Where the heavier nuclei go in LiH₆⁸⁺ as a piece of the body-centred cubic lattice

Sites 1–7 are fixed at (0,2,0), (1,1,1), (2,0,0), (2,2,0), (2,4,0), (3,3,1) and (4,2,0), in units of 0.7/√3. Arrangement I has Li on 1; II has Li on 2; III has Li on 4. The other sites hold protons. An electron in ℝ³ has H = −½Δ − Σ Zᵢ/rᵢ in atomic units, Zᵢ being the 7 charges and rᵢ its distances to them. How do I, II and III rank by the ground energy E, and by E + U with the nuclear repulsion U?

Bounds are rounded outwards (lower ones down, upper ones up). Differences and the percentage come from the printed bounds.

First, each one's point group, its repulsion, and the upper bound from an atomic orbital exp(−Zᵢrᵢ) on the best site:
I (C₁): U = 8/0.7 + 6/√(1.96/3) + 9/√(3.92/3) + 6/√(5.39/3) + 4/√(7.84/3) is in [33.6756, 33.6757]. Site 1 feels the potential 1/0.7 + 1/0.808 + 2/1.14 + 1/1.34 + 1/1.62 ≈ 5.78, and gives E ≤ −10.1.
II (Cs): U = 12/0.7 + 4/√(1.96/3) + 7/√(3.92/3) + 8/√(5.39/3) + 2/√(7.84/3) is in [35.4208, 35.4209]. Site 2 feels the potential 3/0.7 + 1/1.14 + 2/1.34 ≈ 6.66, and gives E ≤ −10.9.
III (C₂v): U = 10/0.7 + 12/√(1.96/3) + 5/√(3.92/3) + 4/√(5.39/3) + 2/√(7.84/3) is in [37.7273, 37.7274]. Site 4 feels the potential 2/0.7 + 4/0.808 ≈ 7.81, and gives E ≤ −12.0.

By Lieb's monotonicity theorem, E can't fall if none of the 21 distances shrinks. No matching of equal nuclei does that for any two of I, II and III.

Write E = −k²/2. Relative to −½Δ + k²/2, each k/rᵢ has the eigenvalue 1/n on the nth shell of Sturmians (hydrogen orbitals with exponent k) about its site. Raising these to 1/(N+1) past shell N can only strengthen the attraction, and dropping them only weaken it, so finite matrices enclose E (Birman–Schwinger). The table has these enclosures, and how many of the 3 pairs they order.
N | I | II | III | by E | by E+U | time
2 | [−13.0, −7.8] | [−13.3, −8.4] | [−13.5, −9.0] | 0 | 0 | 40 ms
4 | [−11.05, −10.24] | [−11.65, −10.86] | [−12.38, −11.90] | 2 | 3 | 70 ms
6 | [−10.84, −10.59] | [−11.47, −11.23] | [−12.28, −12.12] | 3 | 3 | 0.3 s
8 | [−10.79, −10.67] | [−11.43, −11.31] | [−12.242, −12.170] | 3 | 3 | 1.6 s

With the best bounds above, the differences in E are II − III in [0.74, 0.94] and I − II in [0.52, 0.76]. So III < II < I. The widest enclosure is 8.7% of the least difference between III and I, 1.38. The differences in E + U are II − I in [0.98, 1.23] and III − II in [1.37, 1.57]. So I < II < III.